Glauber dynamics of the Ising antiferromagnet in a field on the body-centred cubic lattice

Every site of the body-centred cubic lattice (each site has 8 neighbours) has a spin + or −. A configuration's weight has a factor 3/4 per bond with equal spins and 2 per +. At rate 1 each site is redrawn given the rest. Bound the generator's least nonzero decay rate Δ, for all large periodic systems whose sides are multiples of 6 cells.

All bounds and ranges are rounded outwards (lower limits down, upper ones up).

Dobrushin's bound. A one-site difference between two coupled copies heals at rate 1. It spreads to a neighbour no faster than its influence, the total variation by which it changes that neighbour's law. So Δ ≥ 1 − Σ influence. Throughout, outside neighbours are treated as independent, even if shared or adjacent, which only adds cases. A site's law, as one neighbour (the partner) changes, with one row for each value of its odds:
other neighbours | odds +:− without the partner | P(+) if the partner is +, − | influence (decimals rounded up)
+++++++ | 2187:8192 | 6561/39329, 729/2777 | 0.0957
++++++− | 243:512 | 729/2777, 81/209 | 0.1251
+++++−− | 27:32 | 81/209, 9/17 | 504/3553
++++−−− | 3:2 | 9/17, 2/3 | 7/51
+++−−−− | 8:3 | 2/3, 32/41 | 14/123
++−−−−− | 128:27 | 32/41, 512/593 | 0.0830
+−−−−−− | 2048:243 | 512/593, 8192/8921 | 0.0549
−−−−−−− | 32768:2187 | 8192/8921, 131072/137633 | 0.0341
With the largest influences rounded up, 1 − (8·0.1419) is about −0.14, so it fails.

Pairs. Minus the generator is a sum H of projectors hₓ = 1 − (conditional average over site x), which commute unless adjacent, so H² ≥ H + Σ{h,h′} over bonds. Also {h,h′} ≥ −c(h + h′), with c the two sites' maximal correlation given the rest. The largest distinct values:
their odds without each other | joint weights | c²
27:32, 27:32 | [[729,1152], [1152,1024]] | 580608²/(1881·2176·1881·2176) = 0.02012
So the largest c equals the largest influence, and this gains nothing on Dobrushin.

Clusters. A semidefinite program shares the products in H² among the bonds and the connected sets of k sites, so that each set's Σb{h,h′} + Σah is ≥ 0 for every boundary. Then Δ ≥ 1 − Σa, summed over the sets that contain a site.
k | shapes | boundary cases | Δ ≥ (each a constant) | Δ ≥ (each a depends on the neighbours) | unknowns in the latter | seconds
2 | 1 | 36 | fails (≈ −0.13) | fails (≈ −0.044) | 16 | 0.04
3 | 1 | 288 | fails (≈ −0.12) | fails (≈ −0.025) | 55 | 0.3
4 | 3 | 2758 | fails (≈ −0.11) | fails (≈ −0.017) | 129 | 25

Upper bound. Δ ≤ ⟨H²⟩/⟨H⟩ for any test function. Take Σεₓuₓ, with u = 1, −1 on +, − and ε alternating in sign. With dₓ = hₓuₓ, the ratio is 1 + 2Σ_bonds Re(ε*ε′)⟨dd′⟩/Σ_sites |ε|²⟨d²⟩. Each average lies between its extremes over all boundary conditions of a surrounding patch:
patch | ⟨d²⟩ | ⟨dd′⟩ | Δ ≤
16 sites (0.1 s) | 0.431 to 0.901 | 0.046 to 0.122 | 0.592
20 sites (1 s) | 0.441 to 0.892 | 0.048 to 0.119 | 0.570
Per cell, the last is 1 + (−8·0.048)/(0.892). So Δ ≤ 0.570, and none of these lower bounds is positive.